The one-dimensional exponential model of [Li–H]²⁺

Two electrons on a continuous line repel by w(r) = exp(−r/3), in atomic units. Fixed nuclei of charges 3 and 1 at x = −1 and 1 attract each with v(x) = −3 exp(−|x + 1|/3) − exp(−|x − 1|/3). E is the lowest singlet. Nuclear repulsion is not included.

Bounds, including those on v and orbital energies, are rounded outwards (lower ones down, upper ones up). Gaps come from the printed numbers.

Cutting the line at ±7 with Neumann conditions can only lower E, and v ≥ −0.476 outside. With one or two electrons out there, their repulsion dropped and the rest bounded as below, the energy is at least −2.820 − 0.476 = −3.296 or −2 × 0.476 = −0.952. So a lower bound for |x| < 7 holds on the whole line, up to −3.296.

At the nuclei, v(−1) = −3 − exp(−2/3) = −3.513 and v(1) = −3 exp(−2/3) − 1 = −2.540. Inside the cuts, orbitals 1 to 3 have energies of at least −2.820, −2.065, −1.517. Dropping w gives E ≥ −2 × 2.820 = −5.640.

A preliminary trial state gives E ≤ −4.89. Bazley's inequality w ≥ P[P(w + c)⁻¹P]⁻¹P − c holds for any projection P and shift c > 0. If P keeps the orbital products with energy under the cutoff −4.89 + c, all others stay at or above −4.89, and a finite matrix gives the bound. For the orbitals (1,1) alone, ⟨w⟩ ≈ 0.761 would become 1/0.8071 − 0.5 ≈ 0.739 at c = 0.5. The cutoff −4.39 keeps (1,1) and (1,2), where 1/(w + 0.5) ≈ [[0.807, −0.021], [−0.021, 0.848]]. From unrounded entries and orbital energies, H becomes [[−4.900, 0.031], [0.031, −4.205]], which gives −4.902. The best trial state's main configurations in the first eight orbitals have these uncertified weights.
orbitals | energy | in that matrix's lowest state | in the best trial state
(1,1) | −2 × 2.820 = −5.640 | 0.9980 | 0.9852
(1,3) | −2.820 − 1.517 = −4.337 | left out | 0.0073
(2,2) | −2 × 2.065 = −4.130 | left out | 0.0046
(1,2) | −2.820 − 2.065 = −4.885 | 0.0020 | 0.0021
all others | – | under 0.0005 | 0.0008

Rayleigh–Ritz with walls at ±7 gives upper bounds, and gaps are relative to w's effect, 0.743.
c | cutoff | Neumann states | lower | upper | gap | time
0.5 | −4.39 | 2 | −4.902 | −4.880 | 3.0% | 40 ms
1.5 | −3.39 | 7 | −4.8975 | −4.8953 | 0.30% | 40 ms
3 | −1.89 | 22 | −4.89687 | −4.89634 | 0.071% | 40 ms
10 | 5.11 | 142 | −4.896677 | −4.896639 | 0.0051% | 70 ms
30 | 25.11 | 469 | −4.8966643 | −4.8966593 | 0.00067% | 0.29 s
So −4.8966643 ≤ E ≤ −4.8966593. Removing one electron leaves [Li–H]³⁺ in [−2.81999, −2.81998], costing 2.0766693 to 2.0766843.

Moving the two nuclei gives:
distance | nuclear repulsion | that plus E
1 | 3w(1) = 2.1496 | [−3.09567, −3.09565]
1.5 | 3w(1.5) = 1.8196 | [−3.25429, −3.25428]
2 | 3w(2) = 1.54025136 | [−3.3564130, −3.3564079]
2.5 | 3w(2.5) = 1.3038 | [−3.42696, −3.42695]
3.5 | 3w(3.5) = 0.9342 | [−3.52297, −3.52296]
The total falls at each step outwards.